Cutting a C₂₁H₁₅ cation with four hexagons into fragments: lower bounds in the Hubbard model

The neutral parent is C₂₁H₁₅, with the SMILES [CH2]c1cccc2c1ccc1ccc3cc(C=C)ccc3c12. Its 21 carbons, numbered in that order, have one π orbital each, and the 24 bonds are 1–2–…–17, 18–19–20–21, 2–7, 6–21, 10–21, 13–20 and 15–18. The Hamiltonian is H = −t Σ hᵢⱼ + U Σ nᵢ↑nᵢ↓, where hᵢⱼ = Σσ (c†ᵢσ cⱼσ + h.c.) hops along a bond. Here t = 1 and U = 4, so energies are in units of t.

We bound E₀, the lowest energy of this finite lattice model with 20 π electrons, using interacting pieces of at most six atoms.

Bounds are rounded outwards (lower ones down, upper ones up), unless marked “about”. Gaps and percentages come from the printed numbers.

From above, the best determinant found, which breaks spin symmetry with |n↑ − n↓| up to 0.89, gives −11.869 and a matrix-product state of bond dimension 300 gives E₀ ≤ −14.724, with a hopping energy of −23.2. For a lower bound, put xᵢ = nᵢ − 1 and qᵢ = xᵢ²/2. Since Σxᵢ = −1, the on-site terms equal 4Σqᵢ − 2, and any multiple μ(Σxᵢ + 1) can be subtracted. If H is cut into pieces, E₀ is at least the sum of their lowest eigenvalues, each taken over all electron numbers N and spins S (Anderson's bound).

Start with the bonds. Each term is shared equally among those of the 24 pieces that contain it. Here μ = −1.8, which leaves a constant of −0.2. Like pieces share a row.

piece | how many | N, S | energy ≥
−h₁₂ + 4q₁ + (4/3)q₂ + 1.8x₁ + 0.6x₂ | 1 | 2, 0 | −1.160
−h₂₃ + (4/3)q₂ + 2q₃ + 0.6x₂ + 0.9x₃ | 11 | 2, 0 | −1.343
−h₂₇ + (4/3)(q₂ + q₇) + 0.6(x₂ + x₇) | 6 | 2, 0 | −1.442
−h₃₄ + 2(q₃ + q₄) + 0.9(x₃ + x₄) | 5 | 2, 0 | −1.237
−h₁₆,₁₇ + 2q₁₆ + 4q₁₇ + 0.9x₁₆ + 1.8x₁₇ | 1 | 2, 0 | −1.042

So E₀ ≥ −0.2 − 1.160 − 11×1.343 − 6×1.442 − 5×1.237 − 1.042 = −32.012. The pieces' ground states disagree: ⟨q₁₆⟩ is 0.111 in {16, 17} but 0.156 in {15, 16} (the trial state has 0.100). Moving a little of a term to the piece where it contributes the higher energy raises the sum.

The next table tunes the shares, then adds a free-electron piece that spans the whole graph (its minimum is −Σ|one-electron levels|), and then lets overlapping pieces trade terms Sᵢ·Sⱼ, xᵢxⱼ and longer hops that cancel in the sum. Each entry has its own tuned μ. A piece that lies inside a larger one is dropped. A linking piece is a bond that those rings miss, with its neighbours if that makes at most six.

pieces | how many | atoms in each | equal | tuned | free piece | trades | gap/hopping energy | seconds
bonds | 24 | 2 | −31.81 | −31.53 | −23.88 | −23.88 | 39% | 6.2
stars (an atom and its neighbours) | 19 | 3–4 | −19.63 | −17.90 | −17.90 | −17.80 | 13% | 8.9
connected triples | 35 | 3 | −22.04 | −20.63 | −19.95 | −19.65 | 21% | 20
hexagons with linking pieces | 6 | 4–6 | −18.56 | −18.05 | −17.69 | −17.44 | 12% | 22
connected sets of four | 59 | 4 | −21.71 | −17.52 | −17.52 | −17.13 | 10% | 130
bonds with all their neighbours | 22 | 4–6 | −19.37 | −17.02 | −17.02 | −16.49 | 7.6% | 110

For the bonds with all their neighbours, the three steps remove 51%, 0% and 11% of the equal shares' gap. The connected sets of four end above the hexagons with linking pieces, although the latter have up to six atoms. Without the free piece, the tuned bonds do worse than simply dropping U, which gives about −28.42.

Here is a whole certificate on the hexagons with linking pieces, with the shares from the column “free piece” rounded. Here μ = −1.2, which leaves a constant of −0.8. A piece's slack is its mean in the trial state less its bound.

piece | copies | N, S | energy ≥ | slack
−h₁₂ − 0.5h₂₃ − 0.7h₂₇ + 4q₁ + 3.2q₂ + 0.4q₃ + 0.5q₇ + 1.2x₁ + 0.8x₂ + 0.1x₃ + 0.2x₇ | 1 | 3, 1/2 | −1.512 | 0.205
−0.5h₂₃ − 0.3(h₂₇ + h₆₇) − (h₃₄ + h₄₅) − 0.8h₅₆ + 0.8q₂ + 3.6q₃ + 4(q₄ + q₅) + 2.3q₆ + 1.1q₇ + 0.4x₂ + 1.1x₃ + 1.2(x₄ + x₅) + 0.6x₆ + 0.3x₇ | 1 | 5, 1/2 | −2.479 | 0.333
−0.5h₆₇ − 0.4h₆,₂₁ − (h₇₈ + h₈₉) − 0.8h₉,₁₀ − 0.3h₁₀,₂₁ + 1.7q₆ + 2.4q₇ + 4(q₈ + q₉) + 2q₁₀ + 1.8q₂₁ + 0.6(x₆ + x₁₀ + x₂₁) + 0.7x₇ + 1.2(x₈ + x₉) | 1 | 5, 1/2 | −2.582 | 0.518
−0.8(h₁₀,₁₁ + h₁₂,₁₃) − 0.4(h₁₀,₂₁ + h₂₀,₂₁) − h₁₁,₁₂ − 0.3h₁₃,₂₀ + 2q₁₀ + 4(q₁₁ + q₁₂) + 1.7q₁₃ + 1.5q₂₀ + 2.2q₂₁ + 0.6(x₁₀ + x₂₁) + 1.2(x₁₁ + x₁₂) + 0.7(x₁₃ + x₂₀) | 1 | 5, 1/2 | −2.354 | 0.624
−0.8(h₁₃,₁₄ + h₁₉,₂₀) − 0.5h₁₃,₂₀ − 0.7h₁₄,₁₅ − 0.6h₁₅,₁₈ − h₁₈,₁₉ + 2.3q₁₃ + 3.4(q₁₄ + q₁₈) + 1.5q₁₅ + 4q₁₉ + 2.5q₂₀ + 0.5(x₁₃ + x₂₀) + 1.1x₁₄ + 0.7x₁₅ + x₁₈ + 1.2x₁₉ | 1 | 5, 1/2 | −2.844 | 0.455
−0.3h₁₄,₁₅ − (h₁₅,₁₆ + h₁₆,₁₇) − 0.4h₁₅,₁₈ + 0.6(q₁₄ + q₁₈) + 2.5q₁₅ + 4(q₁₆ + q₁₇) + 0.1x₁₄ + 0.5x₁₅ + 1.2(x₁₆ + x₁₇) + 0.2x₁₈ | 1 | 4, 0 | −1.750 | 0.217
−0.2(h₅₆ + h₆₇ + h₉,₁₀ + h₁₀,₁₁ + h₁₂,₁₃ + h₁₃,₁₄ + h₁₃,₂₀ + h₁₉,₂₀) − 0.6(h₆,₂₁ + h₂₀,₂₁) − 0.3h₁₀,₂₁ | 1 | free | −3.536 | 0.780

So E₀ ≥ −0.8 − 1.512 − 2.479 − 2.582 − 2.354 − 2.844 − 1.750 − 3.536 = −17.857. The slacks add up to 3.132, which is this certificate's gap up to rounding, and 25% of that lies in the free piece. The best entry in the table of all the cuts gives −16.49 ≤ E₀ ≤ −14.724.